An angle-dependent inverse-square term in two dimensions

In polar coordinates in two dimensions, let K = −∇² − 1/r + V(θ)/r² with V = 2 − cos θ − 2 cos 2θ (ħ²/2m = 1). Decide whether K is bounded below, and if so enclose its lowest energy E₀.

Bounds are rounded outwards (lower ones down, upper ones up). Gaps and percentages come from the rounded numbers as printed.

Let Λ be the lowest level of the angular operator H = −d²/dθ² + V. The radial problem has Λ/r², so by Hardy's inequality K is bounded below if Λ > 0, and not if Λ < 0. The ground state of H has no node, so work among states even in θ. With c = cos θ ∈ [−1, 1], V = −4c² − c + 4.

For real W(θ), integrating ‖ψ′ + Wψ‖² by parts gives H = A†A + U, with A = d/dθ + W and U = V + W′ − W². As A†A ≥ 0, Λ ≥ inf U, and a number lies under U if the difference can be written with no negative term. With W = (bc + a) sin θ, U = b²c⁴ + 2abc³ + (a² − b² + 2b − 4)c² + (−2ab + a − 1)c − a² − b + 4, and inf U is largest near a = 1.04 and b = 0.734. For W = (5c/6 + 1) sin θ,
  W′ = 5c²/3 + c − 5/6 and W² = −25c⁴/36 − 5c³/3 − 11c²/36 + 5c/3 + 1
  U = 25c⁴/36 + 5c³/3 − 73c²/36 − 5c/3 + 13/6
  U − 143/216 = (c − 5/6)²[(c + 1)(25c/36 + 115/54) + 35/1296] + (13/324)(c − 5/12)² ≥ 0
so Λ ≥ 143/216 > 0.6620.

Take ψ = 1 + 2c + 2c², so that ψ′ = (−4c − 2) sin θ. Averaging over the normalized measure, ⟨cⁿ⁺²⟩/⟨cⁿ⟩ = (n + 1)/(n + 2) and odd moments vanish, so ⟨c²⟩ = 1/2, ⟨c⁴⟩ = 3/8 and ⟨c⁶⟩ = 5/16. Then
  norm = ⟨4c⁴ + 8c³ + 8c² + 4c + 1⟩ = 3/2 + 4 + 1 = 13/2
  kinetic = ⟨−16c⁴ − 16c³ + 12c² + 16c + 4⟩ = −6 + 6 + 4 = 4
  potential = ⟨−16c⁶ − 36c⁵ − 24c⁴ + 8c³ + 24c² + 15c + 4⟩ = −5 − 9 + 12 + 4 = 2
and Λ ≤ (4 + 2)/(13/2) = 12/13 < 0.9231.

So K is bounded below. Its Friedrichs extension has E₀ = −1/(1 + 2√Λ)², which increases with Λ: E₀ ≥ −1/(1 + 2√(143/216))² > −0.1449 and E₀ ≤ −1/(1 + 2√(12/13))² < −0.1171.

So −0.1449 ≤ E₀ ≤ −0.1171, a gap of 23% of the binding energy. Numerically (uncertified) E₀ ≈ −0.12335. On the same scale the lower bound misses it by 17%, and the upper by 5.1%.